Two-sided bounds on the ionization energies of malononitrile

Malononitrile, C₃H₂N₂, has the SMILES N#CCC#N, whose order numbers its heavy atoms. The conformer taken has these (x, y, z) in Å and their images under x → −x and y → −y: N1 (0, −2.20, 0.98), C2 (0, −1.22, 0.36), C3 (0, 0, −0.46), H on C3 (0.88, 0, −1.11). Ĥ is the Coulomb Hamiltonian of 24 electrons (10 more are frozen) in 14 orbitals: 4a₁² 3b₂² 5a₁² 4b₂² 6a₁² 1b₁² 7a₁² 5b₂² 1a₂² 8a₁² 6b₂² 2b₁² of Hartree–Fock (RHF) in cc-pVDZ, and the lowest 2 of the 10 virtual combinations closest to the STO-3G space. Its rounded integrals define a finite-basis problem, not the continuum one. Energies are in eV, with totals counted from E(RHF) = −223.659 Eh. The Fock levels are 4a₁ −34.24, 3b₂ −33.86, 5a₁ −30.21 (41% on C3), 4b₂ −21.46 (40% on C3), 6a₁ −19.89 (46% on C3), 1b₁ −18.85 (50% on C3), 7a₁ −16.04, 5b₂ −15.88, 1a₂ −13.70, 8a₁ −13.64, 6b₂ −13.28, 2b₁ −13.03, 9a₁ 6.71 and 3b₁ 7.16. Percentages are uncertified weights of orbitals on atoms and, below, of vectors in excitations i → a of the RHF determinant (only the largest are listed).

ψ is the lowest of 861 ¹A₁ states (in C₂v). Bound the vertical ionization energies I₁ ≤ I₂ ≤ …, counted within each symmetry, to ²B₁, ²B₂ and ²A₁ states of C₃H₂N₂⁺ in the same orbitals, with trial spaces of up to n + 1 holes and n particles (1h, 2h1p, …) and sharp floors under higher levels. Bounds are rounded outwards. Widths are taken from the printed bounds; other table entries, intermediate steps and diagnostics use unrounded values.

As exceptions, the intervals for I + ε and comparisons between bounds come from the printed numbers. In the tables, the Ritz value θ₁ is an upper bound, and so is rounded up.

A converged Temple bound fixes ψ's energy at −0.9341. Counted from there, Ritz values θ_j are upper bounds on I_j. Let W be the Gram matrix of their residuals, with W₁₁ = σ₁². Let β_m be level m + 1, rounded down after an untimed diagonalization and proved by a Cholesky factorization, so that I_(m+1) ≥ β_m. If θ_m < β_m, the eigenvalues of the m×m matrix θ_j δ_jk − W_jk/√((β_m − θ_j)(β_m − θ_k)) are lower bounds on I₁ to I_m (Lehmann; Temple for m = 1).

²B₁ has 4745 states, beginning with 96% 2b₁ hole, 94% 1b₁ hole, 47% 8a₁ 2b₁ → 9a₁ and 35% 2b₁² → 3b₁, and β₁ = 18.28, β₂ = 20.98 and β₃ = 21.76. The bare 2b₁ hole has θ = 13.035 + 0.934, and 21% of its variance is from 2h1p terms; its largest part is 18% 1a₂ 6b₂ 2b₁ → 9a₁ 3b₁. At 3h2p, θ₁ = 12.818, θ₂ = 18.328, W₁₁ = 1.222, W₂₂ = 2.058 and |W₁₂| = 0.2494. Temple gives I₁ ≥ 12.818 − 1.222/(18.28 − 12.818) ≈ 12.59. For m = 2 the diagonal is 12.818 − 1.222/8.162 = 12.67 and 18.328 − 2.058/2.652 = 17.55, and the coupling 0.2494/√(8.162×2.652) = 0.0536, so I₁ ≥ 12.66 and I₂ ≥ 17.55.
space | size | ms | θ₁ | σ₁ | I₁ ≥ (m = 1) | I₁ ≥ (m = 2) | I₁ ≥ (m = 3) | I₂ without β₁
1h | 2 | 29 | 13.97 | 6.25 | 4.91 | −20.23 | – | [8.46, 19.79]
2h1p | 76 | 44 | 13.60 | 5.49 | 7.15 | −1.47 | −9.59 | [9.57, 19.23]
3h2p | 703 | 79 | 12.82 | 1.11 | 12.59 | 12.66 | 6.60 | [17.55, 18.33]
4h3p | 2639 | 1700 | 12.804 | 0.617 | 12.734 | 12.757 | 12.761 | [18.13, 18.30]
At 4h3p, m = 3 is 1.6 times as tight as Temple. At 3h2p, m = 3 is 27 times looser than Temple.

²B₂ has 4810 states, beginning with 95% 6b₂ hole, 92% 5b₂ hole, 92% 4b₂ hole and 79% 1a₂ 2b₁ → 9a₁, and β₁ = 14.70, β₂ = 20.40 and β₃ = 21.58. The bare 6b₂ hole has θ = 13.279 + 0.934, and 22% of its variance is from 2h1p terms; its largest part is 19% 8a₁ 6b₂ 2b₁ → 9a₁ 3b₁. At 3h2p, Temple gives I₁ ≥ 12.995 − 1.194²/(14.70 − 12.995) ≈ 12.15.
space | size | ms | θ₁ | σ₁ | I₁ ≥ (m = 1) | I₁ ≥ (m = 2) | I₁ ≥ (m = 3) | I₂ without β₁ | I₃ without β₂
1h | 4 | 43 | 14.22 | 6.32 | −67.79 | −2.29 | – | [7.80, 16.82] | ≤ 22.40
2h1p | 74 | 44 | 13.81 | 5.60 | −21.27 | 9.05 | −107 | [9.79, 15.53] | [10.58, 21.31]
3h2p | 701 | 73 | 13.00 | 1.19 | 12.15 | 12.80 | 12.82 | [14.22, 14.76] | [17.68, 20.47]
4h3p | 2626 | 1600 | 12.979 | 0.690 | 12.701 | 12.914 | 12.923 | [14.641, 14.708] | [19.95, 20.42]
At 2h1p, m = 2 is 7.4 times as tight as Temple.

²A₁ has 4840 states, beginning with 95% 8a₁ hole, 92% 7a₁ hole, 93% 6a₁ hole and 43% 2b₁² → 9a₁, and β₁ = 14.85, β₂ = 19.16 and β₃ = 21.16. The bare 8a₁ hole has θ = 13.637 + 0.934, and 21% of its variance is from 2h1p terms; its largest part is 19% 1a₂ 8a₁ 6b₂ → 9a₁ 3b₁. At 3h2p, Temple gives I₁ ≥ 13.427 − 1.143²/(14.85 − 13.427) ≈ 12.50.
space | size | ms | θ₁ | σ₁ | I₁ ≥ (m = 1) | I₁ ≥ (m = 2) | I₁ ≥ (m = 3) | I₂ without β₁ | I₃ without β₂
1h | 5 | 45 | 14.58 | 6.14 | −121 | −14.32 | −133 | [6.45, 16.98] | [8.97, 20.82]
2h1p | 79 | 44 | 14.20 | 5.42 | −30.52 | 7.19 | −13.67 | [9.95, 15.67] | [10.34, 20.10]
3h2p | 705 | 73 | 13.43 | 1.14 | 12.50 | 13.18 | 13.25 | [14.34, 14.92] | [17.95, 19.22]
4h3p | 2641 | 1600 | 13.412 | 0.618 | 13.146 | 13.345 | 13.362 | [14.789, 14.860] | [18.89, 19.18]
At 2h1p, m = 2 is 6.4 times as tight as Temple.

The best bounds, including those from β, compare with Koopmans' theorem (ε is the Fock level, as rounded) as follows, for the distinct tabulated levels enclosed to within 2 eV:
state | largest part | I | width/I | Koopmans' −ε | I + ε
1 ²B₁ | 96% 2b₁ hole | [12.761, 12.804] | 0.34% | 13.03 | [−0.269, −0.226]
1 ²B₂ | 95% 6b₂ hole | [12.923, 12.979] | 0.43% | 13.28 | [−0.357, −0.301]
1 ²A₁ | 95% 8a₁ hole | [13.362, 13.412] | 0.37% | 13.64 | [−0.278, −0.228]
2 ²B₂ | 92% 5b₂ hole | [14.70, 14.708] | 0.054% | 15.88 | [−1.180, −1.172]
2 ²A₁ | 92% 7a₁ hole | [14.85, 14.860] | 0.067% | 16.04 | [−1.190, −1.180]
2 ²B₁ | 94% 1b₁ hole | [18.28, 18.30] | 0.11% | 18.85 | [−0.57, −0.55]
3 ²A₁ | 93% 6a₁ hole | [19.16, 19.18] | 0.10% | 19.89 | [−0.73, −0.71]
3 ²B₂ | 92% 4b₂ hole | [20.40, 20.42] | 0.098% | 21.46 | [−1.06, −1.04]